Is there a gap in a qubit chain with the moves 001 ↔ 010 and 011 ↔ 101?

Each site of an infinite chain has the states |0⟩, |1⟩, and H = Σhᵢ, where hᵢ acts on 3 consecutive sites as P₁ + 3P₂ + 2P₃, with orthogonal projectors on
P₁: 2|001⟩ − 3|010⟩
P₂: |011⟩ + |101⟩
P₃: the span of |100⟩, |110⟩
Bound Δ, the infimum of the positive spectrum over all finite defects and domain walls between zero-energy states.

All bounds are rounded outwards (lower ones down, upper ones up). The percentage width comes from the printed bounds, as does the percentage after “at least”, which is rounded down.

The moves conserve the count N(1). Up to period 3, the repeating patterns on which no term acts are 0 and 1.

Upper bounds. H maps a finite defect in such patterns only to other shapes and positions of it, and any positive level among these is at least Δ (z is the Bloch phase per step, tried at ±1). A search of hundreds of defects for low levels gave these examples:
- …000 1 000… only hops, in steps of 1. On it 13H = 39 − 6z − 6z⁻¹. At z = 1 this is 27/13.
- …111 0 111… only hops, in steps of 1. On it 2H = 10 + 3z + 3z⁻¹. At z = −1 this is 2.
- …000 111… reaches more than 1000 shapes. Keeping 3, 10, 40, 200, 1000 of them, always adding the narrowest neighbour (widths up to 3, 5, 7, 9, 11), and minimizing ⟨H²⟩/⟨H⟩, which ignores zero modes, gives Δ ≤ 1.59, 1.3142, 1.31094, 1.31092, 1.31092.

On 4 sites, h₁+h₂ splits the strings on which it acts into connected classes:
0001 0010 0100: [[4,−6,0], [−6,13,−6], [0,−6,35]]/13, characteristic polynomial 169x³ − 676x² + 575x − 32, eigenvalues 0.0598, 1.12, 2.82
0011 0101: [[47,27], [27,57]]/26, characteristic polynomial 26x² − 104x + 75, eigenvalues (52 − √754)/26, (52 + √754)/26
0110 1001 1010: [[91,0,39], [0,60,−12], [39,−12,57]]/26, characteristic polynomial 26x³ − 208x² + 477x − 306, eigenvalues 1.09, 2.40, 4.51
0111 1011 1101: [[3,3,0], [3,6,3], [0,3,7]]/2, characteristic polynomial 4x³ − 32x² + 63x − 18, eigenvalues 0.343, 2.59, 5.07
1000 (and 1 more with this spectrum): 2
1100: 4

On 5 sites, h₁+h₂+h₃ has these lowest classes:
00001 00010 00100 01000: [[4,−6,0,0], [−6,13,−6,0], [0,−6,39,−6], [0,0,−6,35]]/13, characteristic polynomial 169x⁴ − 1183x³ + 2567x² − 1721x + 96, eigenvalues 0.0612, 1.13, 2.41, 3.39
00011 00101 00110 01001 01010: [[47,27,0,0,0], [27,65,0,−12,0], [0,0,99,0,27], [0,−12,0,78,−12], [0,0,27,−12,75]]/26, eigenvalues 1.02, 2.04, 2.86, 3.55, …
00111 01011 01101 10011 10101: [[47,27,0,0,0], [27,96,39,0,0], [0,39,130,0,39], [0,0,0,99,27], [0,0,39,27,96]]/26, eigenvalues 1.17, 2.12, 3.43, 4.59, …
01100 10001 10010 10100: [[143,0,0,39], [0,60,−12,0], [0,−12,78,−12], [39,0,−12,109]]/26, characteristic polynomial 338x⁴ − 5070x³ + 26617x² − 58749x + 46278, eigenvalues 2.05, 2.89, 3.57, 6.50
01110 10110 11001 11010: [[91,39,0,0], [39,130,0,39], [0,0,112,−12], [0,39,−12,109]]/26, characteristic polynomial 52x⁴ − 884x³ + 5361x² − 13715x + 12388, eigenvalues 2.16, 3.68, 4.50, 6.66
01111 10111 11011 11101: [[3,3,0,0], [3,6,3,0], [0,3,10,3], [0,0,3,7]]/2, characteristic polynomial 2x⁴ − 26x³ + 107x² − 153x + 45, eigenvalues 0.391, 2.35, 3.76, 6.49
10000 (and 1 more with this spectrum): 2

A short certificate, checked exactly, is M = 0.51{h₁,h₂} + 0.49{h₂,h₃} + {h₁,h₃} + ΣᵢΣ_P aᵢ(P) g(P) Pᵢ ≥ 0, where h = Σg(P) P:
projector | g | a₁, a₂, a₃ | g − Σa
P₁ | 1 | −0.39, 0.75, 0.2 | 0.44
P₂ | 3 | 0.75, 1.73, 0.08 | 0.44
P₃ | 2 | 0.2, 0.88, 0.48 | 0.44
The anticommutators have total weight 1 at each distance up to 2, as in H², and farther terms commute and have products ≥ 0. So the translates of M add up to at most H² − 0.44H, and Δ ≥ 0.44.

Lower bounds. Let εₘ be the least nonzero level of m consecutive terms with open ends. Terms more than 2 apart commute, so their products are ≥ 0, and ‖h‖ ≤ 3. Squaring the block and adding its translates, as Knabe did, then gives Δ ≥ (mεₘ − 2² × 3)/(m − 2), which no length below makes positive. More flexibly, a semidefinite program makes Σᵢⱼhᵢhⱼ/(m − |i − j|) − γΣhᵢ/m + Y⊗1 − 1⊗Y ≥ 0 on the block, where Y acts on the excited states of m − 1 terms, within each class of strings that they connect. Over all translates Y cancels and only distant products are missing, so H² ≥ γH and Δ ≥ γ.
m | largest matrix | εₘ ≥ | in the class of | unknowns in Y | γ | seconds
3 | 5 | 0.0612 | 00001 | 24 | 1.20 | 0.06
4 | 9 | 0.0612 | 000001 | 74 | 1.291 | 0.09
5 | 14 | 0.0612 | 0000001 | 230 | 1.3088 | 0.1
6 | 28 | 0.0612 | 00000001 | 762 | 1.31064 | 0.5
7 | 48 | 0.0612 | 000000001 | 2576 | 1.31088 | 4
8 | 90 | 0.0612 | 0000000001 | – | not run | 0.09
9 | 165 | 0.0612 | 00000000001 | – | not run | 0.2

What mattered at m = 6. Each version of that inequality is limited by a worst block state (uncertified), whose products at distance 0, 1, … add up to about the best γ, in units of its energy. With Y = 0 it has ≈0, ≈0, <1, 2, 64, 34% of its energy on successive terms, whereas Y forces equal shares.
version | % of its energy in the leading parts of h | products by distance | γ
Y = 0 | P₁: 80, P₃: 20 | 1.203, −1.475, 0.132, ≈0, ≈0, ≈0 | none
no products beyond distance 2 | P₁: 60, P₂: 37, P₃: 3 | 1.764, −0.851, 0.321 | 1.234
full | P₁: 59, P₂: 38, P₃: 3 | 1.791, −0.867, 0.322, 0.051, 0.012, 0.001 | 1.31064

So 1.31088 ≤ Δ ≤ 1.31092, a width of 0.0031% of the upper bound. The level ε₉ ≤ 0.0613, with ≈0, ≈0, ≈0, ≈0, ≈0, ≈0, 2, 64, 34% of its energy on successive terms, lies at least 95% below Δ: the ends put it inside the bulk gap.